An electron and a repulsive charge in a quarter disc: Temple and Lehmann bounds

In effective atomic units, H = −½∇² + 1/r acts in the 2D continuum region r < 3, 0 < φ < π/2, with ψ = 0 at r = 3 and ψ = 0 on the flat part of the boundary. Enclose E, the second level with the angular factor sin 2φ. Levels are counted within that sector.

Bounds, including intermediate ones, are rounded outwards (lower ones down, upper ones up). Gaps and percentages come from the printed numbers.

If E < ρ ≤ E₃, the third level, then (H − E)(H − ρ) ≥ 0. That gives Temple's E ≥ ⟨H⟩ − variance/(ρ − ⟨H⟩) whenever ⟨H⟩ < ρ. Since 1/r ≥ 1/3, and the third level without it is at least 7.501, E₃ ≥ 7.834. Rounding down, take ρ = 7.8.

The angular factor is an eigenfunction of the angular Laplacian with eigenvalue −4. Put r = 3x and write the radial function as r² f(x). On 0 < x < 1,
  Hf = [−x f″ − 5f′ + 6f]/(18x).
The measure is x⁵ dx, and f needs f(1) = 0. The first four basis functions are
  f₁ = 1 − x,  Hf₁ = (11/18)/x − 1/3
  f₂ = x − x²,  Hf₂ = −(5/18)/x + 1 − (1/3)x
  f₃ = x² − x³,  Hf₃ = −2/3 + (3/2)x − (1/3)x²
  f₄ = x³ − x⁴,  Hf₄ = −(7/6)x + (19/9)x² − (1/3)x³
i, j | ⟨fᵢ, fⱼ⟩ | ⟨fᵢ, Hfⱼ⟩ | ⟨Hfᵢ, Hfⱼ⟩
1, 1 | 1/168 | 47/3780 | 197/6480
1, 2 | 1/252 | 13/1512 | 373/15120
2, 2 | 1/360 | 5/756 | 221/9072
1, 3 | 1/360 | 19/3024 | 41/1890
2, 3 | 1/495 | 79/15120 | 31/1296
3, 3 | 1/660 | 13/2970 | 761/30240
1, 4 | 1/495 | 31/6480 | 181/9072
2, 4 | 1/660 | 301/71280 | 1601/68040
3, 4 | 1/858 | 1/270 | 739/28512
4, 4 | 1/1092 | 251/77220 | 11797/427680

The 2×2 secular equation 45ε² − 324ε + 475 = 0 has roots 2.0494 and 5.1507 (rounded up), so E ≤ 5.1507. Lehmann's vector, which maximizes the Temple bound, is near
  f = f₁ − f₂ = 1 − 2x + x²,
  Hf = (8/9)/x − 4/3 + (1/3)x,
with ⟨H⟩ = 7/3 ≈ 2.333 and variance 1.389. Subtracting 1.389/5.467 ≈ 0.254 gives E ≥ 2.079.
The 3×3 secular equation 378ε³ − 6426ε² + 29931ε − 37433 = 0 has roots 2.0291, 4.7973 and 10.174 (rounded up), so E ≤ 4.7973. Lehmann's vector is near
  f = 9f₁ − 22f₂ + 12f₃ = 9 − 31x + 34x² − 12x³,
  Hf = (209/18)/x − 33 + (76/3)x − 4x²,
with ⟨H⟩ = 2674/555 ≈ 4.818 and variance 1.347. Subtracting 1.347/2.982 ≈ 0.452 gives E ≥ 4.366.
The 4×4 secular equation ε⁴ − 33.48889ε³ + 347.5588ε² − 1315.928ε + 1501.892 ≈ 0 has roots 2.0288, 4.6615, 8.8464 and 17.953 (rounded up), so E ≤ 4.6615. Lehmann's vector is near
  f = 2f₁ + 8f₂ − 29f₃ + 18f₄ = 2 + 6x − 37x² + 47x³ − 18x⁴,
  Hf = −1/x + 80/3 − (403/6)x + (143/3)x² − 6x³,
with ⟨H⟩ = 4181/893 ≈ 4.6820 and variance 0.2733. Subtracting 0.2733/3.118 ≈ 0.0877 gives E ≥ 4.5943.

More polynomials close the gap, which is given relative to Δ = E₃ − E ≈ 3.67:
functions | Ritz upper | Temple with Ritz's vector | Lehmann lower | gap/Δ | seconds
2 | 5.2 | 0.6 | 2.0 | 0.87 | 0.002
3 | 4.80 | 4.20 | 4.37 | 0.12 | 0.003
4 | 4.662 | 4.432 | 4.599 | 0.017 | 0.004
5 | 4.652 | 4.620 | 4.640 | 0.0033 | 0.004
7 | 4.64879 | 4.64841 | 4.64863 | 4.4e-5 | 0.008
9 | 4.64877174 | 4.64877023 | 4.64877114 | 1.6e-7 | 0.01
12 | 4.648771707371 | 4.648771707328 | 4.648771707359 | 3.3e-12 | 0.02

The lower bound that each floor gives, with four functions (the last is min Hψ/ψ for a polynomial with two nodes):
floor | ρ | Lehmann
potential's minimum | 7.834 | 4.6002
local energy | 8.31 | 4.6118
At ρ = 7.8, raising the lower bound from 4.599 to 4.648771707359 closes 79% of the 4-function gap.

Local-energy bounds on the same level with ∂ψ/∂r = −σψ at r = 3:
σ | lower | upper
0 | 3.1420 | 3.1421
0.3 | 3.2504 | 3.2505
3 | 3.9323 | 3.9324
∞ (ψ = 0) | 4.6487 | 4.6488